Which operators carry a lower bound: 6 electrons in 5 orbitals of dioxirane

Dioxirane (CH₂O₂, SMILES C1OO1, with its heavy atoms numbered from the left). Bond lengths in Å: C–O3 1.36; C–H5 1.09. We keep 6 electrons in 5 localized RHF/cc-pVDZ orbitals, and freeze the other 18. Filled in the mean field: 1 = σ(C–O3), 2 = σ(C–H5), 3 = p(O3). Empty: 4 = σ*(C–O3), 5 = σ*(C–H5).

Let a_p and b_p remove an up and a down electron from orbital p, and E_pq = a_p†a_q + b_p†b_q. Then H = Σ h_pq E_pq + ½ Σ (pq|rs) (E_pq E_rs − δ_qr E_ps) is defined by these rounded integrals, with h_pq = h_qp and (pq|rs) = (qp|rs) = (rs|pq). Any others are set to zero. That can drop small repulsion integrals, apart from their mean field, which we add to h. With that and the rounding, this H is only a model of the active space. Energies are in millihartree.
h11 = −3733, h22 = −2802, h33 = −3185, h44 = −2613, h55 = −1899, h12 = −104, h13 = −32, h14 = 253, h15 = −10, h23 = −83, h24 = −133, h25 = −266, h35 = 46, h45 = −79
(11|11) = 804, (11|22) = 386, (11|33) = 652, (11|44) = 674, (11|55) = 390, (22|22) = 720, (22|33) = 288, (22|44) = 445, (22|55) = 644, (33|33) = 795, (33|44) = 552, (33|55) = 293, (44|44) = 648, (44|55) = 446, (55|55) = 631
(12|12) = 11, (13|13) = 51, (14|14) = 172, (15|15) = 11, (24|24) = 29, (25|25) = 154, (34|34) = 24, (35|35) = 7, (45|45) = 26
(11|12) = 14, (11|14) = −99, (11|23) = 16, (11|24) = 41, (11|25) = 86, (11|35) = −18, (11|45) = 17, (22|12) = 8, (22|13) = 16, (22|14) = 89, (22|15) = 20, (22|23) = −10, (22|25) = 14, (22|35) = 23, (22|45) = 11, (33|14) = −172, (33|15) = −11, (33|23) = 10, (33|24) = 30, (33|25) = 44, (33|35) = −46, (33|45) = 13, (44|12) = 11, (44|14) = −18, (44|23) = 11, (44|24) = 25, (44|25) = 108, (44|35) = −10, (55|13) = 10, (55|14) = 87, (55|15) = 15, (55|23) = −8, (55|35) = 22
(12|13) = 7, (12|14) = 11, (12|15) = 9, (12|24) = 16, (12|25) = 8, (12|45) = 13, (13|24) = 6, (13|34) = −28, (13|45) = 11, (14|15) = 10, (14|25) = 35, (14|35) = 24, (15|24) = 12, (15|45) = 15, (23|25) = 10, (24|25) = 6, (24|45) = 22, (25|45) = −8

E₀ is the lowest energy of this finite-basis H for 6 electrons with total spin 0. ⟨H⟩ is linear in the moments γ_pq = ⟨E_pq⟩ and Γ(pq|rs) = ⟨E_pq E_rs⟩ − δ_qr γ_ps, the spin-free one- and two-electron reduced density matrices (RDMs). As H is real, we can take the state to be real, with γ_pq = γ_qp and Γ(pq|rs) = Γ(rs|pq) = Γ(qp|sr). Minimizing ⟨H⟩ over all values of the moments that meet a chosen set of necessary conditions is a semidefinite program, and gives a lower bound (the variational 2-RDM method, or bootstrap).

Our operators are the excitations E_pq, the triplet excitations M_pq = √6 b_p†a_q, the singlet pairs S_pq = b_q a_p + b_p a_q, the triplet pairs T_pq = √6 a_q a_p, the hole pairs S† and T†, and c_p = √2 a_p and c†. The square roots only clear fractions. Averaging a state over all directions of its spin leaves γ and Γ unchanged, so we always do so, for trial states too. Then γ and Γ determine the averages of our operators' products. Normal ordering gives
⟨E_pq†E_rs⟩ = δ_pr γ_qs + Γ(qp|rs)
⟨M_pq†M_rs⟩ = 3δ_pr γ_qs − Γ(qp|rs) − 2Γ(qs|rp)
⟨S_pq†S_rs⟩ = Γ(pr|qs) + Γ(ps|qr)
⟨T_pq†T_rs⟩ = Γ(pr|qs) − Γ(ps|qr)
For holes, add 2δ_pq w_rs + 2δ_rs w_pq − δ_ps w_rq − δ_rq w_ps to each Γ(pq|rs), where w = δ − γ.

The N-representability conditions that we impose are:
- Sum rules, two for the number of electrons and one for the total spin: R = Σ γ_pp − 6, R_pq = Σ_r Γ(pq|rr) − 5γ_pq and V_pq = Σ_r Γ(pr|rq) + γ_pq are zero.
- Box bounds: 0 ≤ γ_pp ≤ 2, 0 ≤ Γ(pp|qq) ≤ 4, and any other γ is within ±1 and Γ within ±2.
- ⟨A†A⟩ ≥ 0 for each single operator A above.
- The square O†O has ⟨O†O⟩ ≥ 0 for every real combination O of the operators in a chosen basis, so that their moment matrix ⟨A†B⟩ is positive semidefinite. It has a block for each type of operator, and the constant 1 counts as type E. Complete blocks give the P (S, T), Q (S†, T†) and G (E, M) conditions.

This H is small enough to diagonalize, so we do that first. To make a trial state, we take the main kets of the exact lowest state, and optimize and round their amplitudes. This trial state, which we don't normalize, gives an upper bound. In its kets, pq creates the singlet pair a_p†b_q† + a_q†b_p†, and pp creates a_p†b_p†.
ψ = 500|11 22 33⟩ − 44|11 33 55⟩ − 44|22 33 44⟩ − 8|14 25 33⟩ − 7|11 22 44⟩ − 6|11 33 44⟩ − 5|14 22 35⟩ + 4|14 22 33⟩ − 4|15 24 33⟩ + 4|33 44 55⟩ + 2|11 22 35⟩ − 2|11 23 55⟩ − 2|11 33 45⟩ − 2|12 33 44⟩ − 2|12 33 55⟩ − 2|22 33 45⟩
Its energy is U ≈ −11973.051, and its correlation energy, counted from its first ket, is 32. The orbitals hold 1.98, 1.98, 2.00, 0.02 and 0.02 electrons. By the gap we mean U minus the lower bound, and by a gain or loss a rise or fall of the lower bound. We also use E₀ to judge our progress and decide when to stop.

We start with all 111 operators in the basis. The bound is then −11974.313, and the gap is 1.262. Adding the T1 and T2 conditions as well, ⟨O†O + OO†⟩ ≥ 0 for every cubic O, would leave 0.161. The question is which of our operators the bound needs, if we let the gap grow to a limit of about 8.4. Choices are made before rounding, and ties or very near ties are broken arbitrarily. Gains, losses and computed bounds follow from the rounded gaps, so a very small gain or loss shows as zero. Moments, matrix entries, weights and other diagnostics are each rounded from unrounded values, so they can disagree in the last digits, or show as zero when small. Numbers are computed in floating point unless they are called proved. Proved bounds are rounded outwards, and the windows between them come from the printed numbers, as do percentages. By the minimizer we mean the optimal moments, taken near their analytic centre if they aren't unique.

Leaving aside the smallest blocks:
block | operators | gap without it | gap with no other block
E | 26 | 23.07 | 35.2
M | 25 | 3.29 | 232.9
S | 15 | 1.804 | 2722
S† | 15 | 2.831 | 2147
T | 10 | 1.262 | 6939
T† | 10 | 1.654 | 6854

The dual solution is a certificate: it writes ⟨H⟩ as the bound plus nonnegative terms, such as weighted squares. A term's slack is its value in ψ, so the slacks add up to the gap and show where the bound, or ψ, falls short. In a tight certificate, an operator's square can therefore have a large weight only if the operator nearly annihilates ψ. A certificate's split into squares isn't unique, so squares that we quote in different places can come from different splits.

These are some of the certificate's main squares:
weight | operator | slack
482 | E14 + 0.34 E55 + 0.34 E22 − 0.63 + … | 0.11
330 | E25 − 0.23 E55 − 0.22 E22 + 0.21 + … | 0.07
176 | S22† − 0.17 S23† + 0.09 S55† + 0.07 S11† + … | 0.06
133 | S33† − 0.14 S13† − 0.13 S35† + 0.13 S11† + … | 0.02
102 | M14 − 0.19 M44 + 0.17 M34 + 0.17 M25 + … | 0.06
58 | E55 + 0.99 E22 − 0.68 E54 − 0.97 + … | 0.46
30 | M25 − 0.16 M44 − 0.14 M31 + 0.12 M55 + … | 0.02
27 | S11† + 0.61 S23† + 0.16 S12† − 0.09 S14† + … | 0.002
26 | S44 + 0.66 S55 + 0.41 S25 + 0.39 S14 + … | 0.03
The sum E22 + E55 counts the electrons in σ(C–H5) and σ*(C–H5) together, and that number fluctuates much less than its parts: its variance is 0.0011 in ψ, against 0.032 for E55 alone.
The sum E22 + E55 counts the electrons in σ(C–H5) and σ*(C–H5) together, and that number fluctuates much less than its parts: its variance is 0.0011 in ψ, against 0.032 for E22 alone.
To see why S22† and S55† go together, note that S22†|11 33 55⟩ = S55†|11 22 33⟩. These kets have amplitudes −44 and 500 in ψ, so they cancel in S22† + 0.088 S55†. Its square averages to 0.00071 in ψ, against 0.031 for S22† alone.

Losses from leaving out sum rules instead: the R_pp → 0.000; the other R_pq → 0.000; the spin rules → 0.079; all but R → 0.214.

We first remove the whole of blocks T, c and c†, which leaves a gap of 1.262. We then try removing each operator in turn, and drop E23, E32, E33, E43, M12, M24, M33, M45, M53, S15, S24, S34, S35, S24† and T23†, which add little. That leaves a gap of 1.303. From here we remove one operator at a time. Removing an operator is like adding an infinite ε to its diagonal entry in the moment matrix. As ε grows, the bound falls at the rate Z, the operator's diagonal entry in the certificate's Gram matrix. But Z shrinks as other operators take over, at first over the range r = −Z/(dZ/dε). So Zr is a rough guide to the loss. It is usually too low, and far too low if the others can't take over fully. One extra solve gives Z and r for every operator, from the interior-point solver's Hessian on the central path at a barrier weight of gap/200. The first time, we try every removal by solving again. After that we try the four with the least Zr, five at random, and those that lost least when last tried. We take the one that loses least, and the tables show it with a random sample of the others that we tried.

Next we remove these, with the gap after each: M54 → 1.304; S13 → 1.307; M13 → 1.311; M31 → 1.314; M21 → 1.321; M55 → 1.329; S23 → 1.339; S45 → 1.351; S12 → 1.362; E34 → 1.380; M23 → 1.406; M11 → 1.430.

With 64 operators left, the gap is 1.430. We try 13 removals, and show 9.
operator | Z | r | Zr | loss
E31 | 28 | 0.00059 | 0.017 | 0.038
E42 | 0.041 | 1.0 | 0.041 | 0.058
M32 | 4.9 | 0.0034 | 0.017 | 0.027
M35 | 7.4 | 0.0023 | 0.017 | 0.050
M42 | 0.0051 | 3.6 | 0.018 | 0.026
S22 | 0.21 | 0.48 | 0.10 | 0.444
S33 | 0.018 | 2.0 | 0.036 | 0.045
S13† | 140 | 0.0015 | 0.21 | 0.184
S35† | 12 | 0.0021 | 0.025 | 0.111
We remove M42, which moves an electron from σ(C–H5) to σ*(C–O3) and flips its spin.

With 63 operators left, the gap is 1.456. We try 11 removals, and show 6.
operator | Z | r | Zr | loss
M32 | 5.0 | 0.0036 | 0.018 | 0.031
M34 | 30 | 0.0010 | 0.030 | 0.044
M35 | 8.1 | 0.0025 | 0.020 | 0.052
S25 | 9.1 | 0.0020 | 0.018 | 0.048
S44 | 31 | 0.0031 | 0.10 | 0.558
S12† | 30 | 0.0022 | 0.066 | 0.132
We remove M32, which moves an electron from σ(C–H5) to p(O3) and flips its spin.
The new minimizer has Γ(22|23) = −0.00076 (−0.00047 in ψ; coefficient −20 in ⟨H⟩, counting every term with this moment). For A = M22 and B = M32,
⟨A†A⟩ = 3γ22 − 3Γ(22|22) = 0.0005
⟨A†B⟩ = −3Γ(22|23) = 0.0023, ⟨B†B⟩ = 3γ22 − 2Γ(22|33) − Γ(23|32) = 0.0030
So O = A − 0.6B has ⟨O†O⟩ = −0.0012, against 0.0017 in ψ.

Next we remove E31, which leaves a gap of 1.519.

With 61 operators left, the gap is 1.519. We try 11 removals, and show 6.
operator | Z | r | Zr | loss
E53 | 0.29 | 1.8 | 0.52 | 0.953
M15 | 1.7 | 0.0086 | 0.015 | 0.027
M44 | 14 | 0.0041 | 0.057 | 0.106
M51 | 0.012 | 2.4 | 0.029 | 0.049
S33 | 0.020 | 1.9 | 0.038 | 0.044
S35† | 18 | 0.0026 | 0.047 | 40.1
We remove M15, which moves an electron from σ*(C–H5) to σ(C–O3) and flips its spin.
The new minimizer has γ45 = 0.0003 (0.0011 in ψ; coefficient −158 in ⟨H⟩) and Γ(14|14) = −0.1777 (−0.1744 in ψ; coefficient 172 in ⟨H⟩). For A = M14, B = M15, C = M41 and D = M52,
⟨A†A⟩ = 3γ44 − 2Γ(11|44) − Γ(14|41) = 0.0493
⟨A†B⟩ = 3γ45 − 2Γ(11|45) − Γ(14|51) = −0.0012, ⟨B†B⟩ = 3γ55 − 2Γ(11|55) − Γ(15|51) = 0.0076
⟨A†C⟩ = −3Γ(14|14) = 0.5331, ⟨B†C⟩ = −3Γ(14|15) = 0.042, ⟨C†C⟩ = 3γ11 − 2Γ(11|44) − Γ(14|41) = 5.94
⟨A†D⟩ = −Γ(14|25) − 2Γ(15|24) = 0.085, ⟨B†D⟩ = −3Γ(15|25) = −0.03, ⟨C†D⟩ = −2Γ(12|54) − Γ(14|52) = 0.02, ⟨D†D⟩ = 3γ22 − 2Γ(22|55) − Γ(25|52) = 5.94
So O = A + 0.5B − 0.1C − 0.01D has ⟨O†O⟩ = −0.0022, against 0.0012 in ψ.

Next we remove these, with the gap after each: M43 → 1.584; M34 → 1.589; M51 → 1.618; M35 → 1.658; S25 → 1.703.

With 55 operators left, the gap is 1.703. We try 13 removals, and show 6.
operator | Z | r | Zr | loss
1 | 303 | 0.00017 | 0.052 | 0.051
M22 | 29 | 0.0019 | 0.055 | 0.075
S33 | 0.023 | 2.0 | 0.046 | 0.052
S14† | 31 | 0.0037 | 0.11 | 4.57
S23† | 63 | 0.0012 | 0.076 | 85.3
S34† | 122 | 0.0043 | 0.52 | 2.49
We remove the constant. That makes E11 matter more: its loss rises from 0.431 to 2.08.

With 54 operators left, the gap is 1.754. We try 12 removals, and show 8.
operator | Z | r | Zr | loss
E13 | 1.1 | 0.031 | 0.034 | 24.00
E42 | 0.067 | 1.2 | 0.080 | 0.139
E54 | 19 | 0.018 | 0.34 | 2.19
S14 | 6.1 | 0.0088 | 0.054 | 0.128
S33 | 0.018 | 2.0 | 0.036 | 0.048
S23† | 56 | 0.0014 | 0.078 | 85.8
S44† | 0.77 | 0.86 | 0.66 | 1.99
S45† | 0.11 | 1.6 | 0.18 | 0.521
We remove S33, which takes a singlet pair from p(O3).
The new minimizer has Γ(34|34) = −0.0470 (−0.028 in ψ; coefficient 24 in ⟨H⟩), Γ(24|24) = −0.0406 (−0.024 in ψ; coefficient 29 in ⟨H⟩), Γ(14|14) = −0.1775 (−0.1744 in ψ; coefficient 172 in ⟨H⟩), Γ(11|11) = 1.981, Γ(12|12) = 0.004, Γ(13|13) = 0.004, Γ(22|22) = 1.98, Γ(23|23) = 0.00, Γ(33|33) = 2.00 and Γ(44|44) = 0.01748. For O = S44 + 0.09 S11 + 0.02 S22 + 0.02 S33,
⟨O†O⟩ = 2Γ(44|44) + 0.0162Γ(11|11) + 0.0008Γ(22|22) + 0.0008Γ(33|33) + 0.36Γ(14|14) + 0.08Γ(24|24) + 0.08Γ(34|34) + 0.0072Γ(12|12) + 0.0072Γ(13|13) + 0.0016Γ(23|23) = 0.07024 (diagonal) − 0.07085 (cross terms) = −0.00061, against 0.00062 in ψ.

Next we remove these, with the gap after each: M22 → 1.864; M44 → 1.930.

With 51 operators left, the gap is 1.930. We try 12 removals, and show 5.
operator | Z | r | Zr | loss
E15 | 15 | 0.0034 | 0.051 | 0.270
E42 | 0.088 | 1.3 | 0.11 | 0.207
S11 | 0.10 | 0.52 | 0.052 | 0.225
S14 | 4.0 | 0.0056 | 0.022 | 0.062
S15† | 6.3 | 0.018 | 0.11 | 0.234
We remove S14, which takes a singlet pair from σ(C–O3) and σ*(C–O3). That makes E22 matter more: its loss rises from 2.22 to 3.02.
The new minimizer has Γ(15|45) = −0.0034 (0.0000 in ψ; coefficient 30 in ⟨H⟩), Γ(11|44) = 0.002, Γ(12|42) = 0.001, Γ(14|41) = 0.001, Γ(22|22) = 1.98, Γ(25|25) = −0.182 and Γ(55|55) = 0.0172. For O = S55 + 0.9 S14 + 0.1 S22,
⟨O†O⟩ = 2Γ(55|55) + 0.81[Γ(11|44) + Γ(14|41)] + 0.02Γ(22|22) + 3.6Γ(15|45) + 0.4Γ(25|25) + 0.36Γ(12|42) = 0.0344 + 0.0024 + 0.0396 − 0.0122 − 0.0728 + 0.0004 = −0.0082, against 0.0033 in ψ.

With 50 operators left, the gap is 1.992. We try 11 removals, and show 5.
operator | Z | r | Zr | loss
E51 | 0.051 | 1.9 | 0.10 | 0.176
S44 | 12 | 0.0044 | 0.053 | 0.477
S11† | 80 | 0.010 | 0.80 | 103.4
S12† | 9.1 | 0.0066 | 0.060 | 2.35
T25† | 68 | 0.0016 | 0.11 | 2.75
We remove E51, which moves an electron from σ(C–O3) to σ*(C–H5).
The new minimizer has Γ(25|25) = −0.182 (−0.174 in ψ; coefficient 154 in ⟨H⟩) and Γ(15|25) = 0.031 (0.008 in ψ; coefficient 0 in ⟨H⟩). For A = E25, B = E52, C = E41 and D = E51,
⟨A†A⟩ = γ55 + Γ(25|52) = 0.018095
⟨A†B⟩ = Γ(25|25) = −0.18189, ⟨B†B⟩ = γ22 + Γ(25|52) = 1.982
⟨A†C⟩ = Γ(14|25) = −0.0462, ⟨B†C⟩ = Γ(14|52) = 0.008, ⟨C†C⟩ = γ11 + Γ(14|41) = 1.98
⟨A†D⟩ = Γ(15|25) = 0.0312, ⟨B†D⟩ = γ12 + Γ(15|52) = 0.000, ⟨C†D⟩ = Γ(14|51) = 0.00, ⟨D†D⟩ = γ11 + Γ(15|51) = 1.97
So O = A + 0.09B + 0.02C − 0.016D has ⟨O†O⟩ = −0.00011, against 0.00043 in ψ.

Next we remove E42, which leaves a gap of 2.365.

With 48 operators left, the gap is 2.365. We try 11 removals, and show 8.
operator | Z | r | Zr | loss
E13 | 1.5 | 0.022 | 0.033 | 24.01
E21 | 31 | 0.017 | 0.53 | 1.27
E22 | 40 | 0.031 | 1.2 | 3.09
E24 | 84 | 0.013 | 1.1 | 131.6
E25 | 284 | 0.0080 | 2.3 | 47.3
S11 | 0.11 | 0.58 | 0.064 | 0.259
S44 | 12 | 0.0063 | 0.076 | 0.539
S15† | 8.3 | 0.018 | 0.15 | 0.263
We remove S11, which takes a singlet pair from σ(C–O3).
The new minimizer has Γ(45|45) = −0.0020 (0.002 in ψ; coefficient 26 in ⟨H⟩), Γ(15|15) = −0.024 (0.000 in ψ; coefficient 11 in ⟨H⟩), Γ(24|24) = −0.043 (−0.024 in ψ; coefficient 29 in ⟨H⟩), Γ(11|11) = 1.98, Γ(12|12) = 0.01, Γ(14|14) = −0.182, Γ(22|22) = 1.98, Γ(25|25) = −0.182, Γ(44|44) = 0.019 and Γ(55|55) = 0.019. For O = S44 + S55 + 0.1 S11 + 0.1 S22,
⟨O†O⟩ = 2Γ(44|44) + 2Γ(55|55) + 0.02Γ(11|11) + 0.02Γ(22|22) + 4Γ(45|45) + 0.4Γ(14|14) + 0.4Γ(24|24) + 0.4Γ(15|15) + 0.4Γ(25|25) + 0.04Γ(12|12) = 0.155 (diagonal) − 0.180 (cross terms) = −0.025, against 0.0020 in ψ.

With 47 operators left, the gap is 2.624. We try 13 removals, and show 7.
operator | Z | r | Zr | loss
E41 | 4.7 | 1.4 | 6.6 | 10.66
E44 | 37 | 0.031 | 1.1 | 5.56
S11† | 92 | 0.010 | 0.92 | 125.8
S12† | 11 | 0.0059 | 0.065 | 24.18
S15† | 8.3 | 0.018 | 0.15 | 0.233
S55† | 1.6 | 0.78 | 1.2 | 24.59
T12† | 4.0 | 0.021 | 0.084 | 24.23
We remove S15†, which puts a singlet pair into σ(C–O3) and σ*(C–H5).
The new minimizer has Γ(11|55) = 0.021 (0.032 in ψ) and Γ(13|54) = 0.003 (−0.002 in ψ; coefficient 22 in ⟨H⟩). For A = S34† and B = S15†,
⟨A†A⟩ = 2 − γ33 − γ44 + Γ(33|44) + Γ(34|43) = 0.000
⟨A†B⟩ = Γ(13|54) + Γ(14|53) = 0.008, ⟨B†B⟩ = 2 − γ11 − γ55 + Γ(11|55) + Γ(15|51) = 0.002
So O = A − 0.9B has ⟨O†O⟩ = −0.013, against 0.010 in ψ.

With 46 operators left, the gap is 2.857. We try 12 removals, and show 6.
operator | Z | r | Zr | loss
E15 | 57 | 0.0068 | 0.39 | 62.6
E35 | 57 | 0.0064 | 0.36 | 6.48
E52 | 3.0 | 0.73 | 2.2 | 8.74
S22 | 0.42 | 0.68 | 0.29 | 0.26
T12† | 2.6 | 0.026 | 0.068 | 24.16
T45† | 0.038 | 4.2 | 0.16 | 0.30
We remove S22, which takes a singlet pair from σ(C–H5). That makes E11 matter more: its loss rises from 4.68 to 6.18.
The new minimizer has Γ(45|45) = −0.009 (0.002 in ψ; coefficient 26 in ⟨H⟩), Γ(22|22) = 1.98, Γ(24|24) = −0.05, Γ(25|25) = −0.184, Γ(44|44) = 0.017 and Γ(55|55) = 0.017. For O = S55 + 0.6 S44 + 0.1 S22,
⟨O†O⟩ = 2Γ(55|55) + 0.72Γ(44|44) + 0.02Γ(22|22) + 2.4Γ(45|45) + 0.4Γ(25|25) + 0.24Γ(24|24) = 0.034 + 0.012 + 0.040 − 0.022 − 0.074 − 0.012 = −0.022, against 0.012 in ψ.

Next we remove these, with the gap after each: S44 → 3.12; S55 → 3.12; T15† → 3.43.

With 42 operators left, the gap is 3.43. We try 12 removals, and show 7.
operator | Z | r | Zr | loss
E55 | 68 | 0.070 | 4.8 | 15.07
S34† | 119 | 0.0027 | 0.32 | 54.9
S45† | 0.20 | 3.7 | 0.74 | 1.87
T12† | 4.0 | 0.031 | 0.12 | 24.41
T14† | 147 | 0.0016 | 0.24 | 1.04
T24† | 4.6 | 0.074 | 0.34 | 0.67
T45† | 0.041 | 4.0 | 0.16 | 0.30
We remove T45†, which puts a triplet pair into σ*(C–O3) and σ*(C–H5). That makes E53 matter more: its loss rises from 1.99 to 3.66.
The new minimizer has this moment matrix. For A = T13† and B = T45†,
⟨A†A⟩ = 6 − 3γ11 − 3γ33 + Γ(11|33) − Γ(13|31) = 0.0008
⟨A†B⟩ = Γ(14|35) − Γ(15|34) = −0.140, ⟨B†B⟩ = 6 − 3γ44 − 3γ55 + Γ(44|55) − Γ(45|54) = 5.90
So O = A + 0.02B has ⟨O†O⟩ = −0.0024, against 0.00059 in ψ.

Next we remove these, with the gap after each: T24† → 4.36; T14† → 5.31.

With 39 operators left, the gap is 5.31. We try 13 removals, and show 7.
operator | Z | r | Zr | loss
E52 | 2.8 | 1.1 | 3.1 | 8.31
M25 | 85 | 0.036 | 3.1 | 2.11
M52 | 1.0 | 2.3 | 2.3 | 2.92
S11† | 77 | 0.015 | 1.2 | 125.9
S12† | 6.3 | 0.0076 | 0.048 | 24.28
S45† | 0.20 | 3.1 | 0.62 | 1.42
T35† | 33 | 0.025 | 0.83 | 131.9
We remove S45†, which puts a singlet pair into σ*(C–O3) and σ*(C–H5). That makes E22 matter more: its loss rises from 62.0 to 89.8.
The new minimizer has Γ(24|25) = −0.12 (−0.01 in ψ; coefficient 12 in ⟨H⟩). For A = S22†, B = S45† and C = S55†,
⟨A†A⟩ = 4 − 4γ22 + 2Γ(22|22) = 0.045
⟨A†B⟩ = 2Γ(24|25) = −0.25, ⟨B†B⟩ = 2 − γ44 − γ55 + Γ(44|55) + Γ(45|54) = 1.96
⟨A†C⟩ = 2Γ(25|25) = −0.39, ⟨B†C⟩ = −2γ45 + 2Γ(45|55) = −0.03, ⟨C†C⟩ = 4 − 4γ55 + 2Γ(55|55) = 3.95
So O = A + 0.1B + 0.1C has ⟨O†O⟩ = −0.025, against 0.018 in ψ.

Every removal that we try now would take the gap past our limit, so we stop. A check of all the removals shows that the cheapest, of M25, would raise it to 9.47. We end with these 38 operators, for which the bound is −11979.78 and the gap is 6.73:
Block E: all but the constant, E23, E31, E32, E33, E34, E42, E43 and E51
Block M: M14, M25, M41, M52
Block S†: all but S15†, S24† and S45†
Block T†: T12†, T13†, T25†, T34†, T35†

Losses don't add. Two operators that can stand in for each other lose more together than the sum, and two that need each other lose less. We try a random 40 of the 485 pairs that share an orbital or a block. These are the three that lose most relative to the sum, the two that lose least, and three more at random:
A | B | without A | without B | without both
E15 | S13† | 103.6 | 89.7 | 538
E21 | T25† | 7.00 | 131.2 | 138.6
E24 | S34† | 213.5 | 100.5 | 706
E35 | S23† | 255.1 | 125.1 | 337
M25 | M52 | 2.74 | 3.42 | 50.0
S12† | S14† | 24.3 | 112.7 | 136.8
S13† | S34† | 89.7 | 100.5 | 135.2
S14† | S23† | 112.7 | 125.1 | 256.5

The sum-of-squares certificate for the conditions that we chose, rounded to rational numbers and verified in exact arithmetic, proves E₀ ≥ −11979.79. These are some of its main squares:
weight | operator | slack
442 | E14 + 0.14 E25 − 0.14 E11 + 0.13 E22 + … | 0.5
249 | E25 + 0.33 E35 − 0.23 E55 + 0.22 E44 + … | 0.3
139 | S22† + 0.13 S11† + 0.1 S55† + 0.08 S14† + … | 0.6
96 | M14 + 0.29 M25 − 0.1 M41 − 0.03 M52 | 0.03
64 | E55 + 0.82 E22 − 0.82 E11 − 0.71 E21 + … | 0.7
63 | M25 − 0.1 M52 + … | 0.1
Since E14 puts an electron into the nearly full σ(C–O3), it nearly annihilates ψ, and its square averages to only 0.018 there.

With the trial state, we have proved −11979.79 ≤ E₀ ≤ −11973.05, a window of 6.74, or 21% of ψ's correlation energy. Our earlier diagonalization gave E₀ ≈ −11973.21, so the lower bound is off by 6.58 and the upper by 0.16.